Ring puckering of 1,3-diselenetane

Let x measure the puckering of the four-membered ring in 1,3-diselenetane (SMILES C1[Se]C[Se]1), as mass-weighted distance from planarity along a relaxed path, in units of 2 √u Å. In cm⁻¹, on the whole line,

H = −4.21 d²/dx² + V, V = 189.4x² + 130.7x⁴.

V was fitted to MP2/def2-TZVP energies for |x| ≤ 1.3 (rms error 0.7 cm⁻¹); the rounded numbers define H. Bound the lowest even and odd levels, E₀ and E₁, and their difference δ. All claims are about this model, not about experiment.

Bounds, including derived ones and any figure marked "at most", are rounded outwards (lower ones down, upper ones up). Widths, ratios and the percentage come from the printed numbers.

V has a single minimum, at x = 0, with harmonic quantum 56.48. A tangent to V as a function of x² is an oscillator that lies under it:

V ≈ −0.64 + 207.698x² + 130.7(x² − 0.07)².

Dropping the last term gives E₀ ≥ 28.92, from −0.640 + √(4.21·207.698). That falls short of the best upper bound below by 4.0% of the zero-point energy, 30.13. The tangent at x² = 0.2 gives E₁ ≥ 90.46, from −5.228 + 3√(4.21·241.68).

Bazley and Fox keep part of what was dropped: R² ≥ RPR for any projector P. For that take

V = −256.172 + 555.36x² + 130.7(x² − 1.4)².

Its oscillator has states |n⟩ at −256.172 + 48.3535(2n + 1), and R = x² − 1.4 has ⟨n|R|n⟩ = 0.04353(2n + 1) − 1.4 and ⟨n + 2|R|n⟩ = 0.04353√((n + 1)(n + 2)). The rest of V is 130.7R². With P on the first N states of a given parity, only finitely many levels move. For N = 1, R|0⟩ = −1.356|0⟩ + 0.06157|2⟩, so the even block is

[32.670, −10.915; −10.915, −13.909],

with lowest eigenvalue at least −16.34; the first unmoved even level is 179.0. The smaller of the two bounds E₀, and is still below the tangent bound. Upper ends in the table are Ritz values in the same N + 1 states.

N | E₀ | E₁ | δ | width/final δ | time
1 | [−17, 31] | [72, 94] | [41, 111] | 1.1 | 7 ms
2 | [30.1223, 30.1286] | [93.526, 93.590] | [63.397, 63.468] | 0.0011 | 7 ms
3 | [30.1261, 30.1284] | [93.5802, 93.5898] | [63.451, 63.464] | 0.00020 | 10 ms
4 | [30.128306, 30.128329] | [93.589471, 93.589507] | [63.461142, 63.461201] | 9.3×10⁻⁷ | 10 ms
5 | [30.12832727, 30.12832811] | [93.5894969, 93.5895051] | [63.461168, 63.461178] | 1.6×10⁻⁷ | 10 ms

The two brackets separate at N = 1. At N = 2 the lower bound on E₀ is off by at most 0.0061 and the upper one by at most 0.00028. The last row also gives E₂ in [162.79986, 162.79991] and E₃ in [236.71188, 236.71216]. So the fundamental of 1,3-diselenetane is 1.124 times the harmonic one, and the next spacing, in [69.210354, 69.210414], is provably larger than δ.

With the same V and other masses, and R chosen afresh for each:

change | kinetic coefficient | N | E₀ | δ | lower end/63.461168
D for H throughout | 3.26 | 5 | [26.3332, 26.3333] | [55.218, 55.219] | 0.870
T for H throughout | 2.67 | 5 | [23.7162, 23.7163] | [49.566, 49.567] | 0.781

Gaps and ratios use the printed bounds unless stated. Intermediate decimals and uncertified values are each rounded from full precision. The final bounds are the row N = 5, and the worked block is the row N = 1.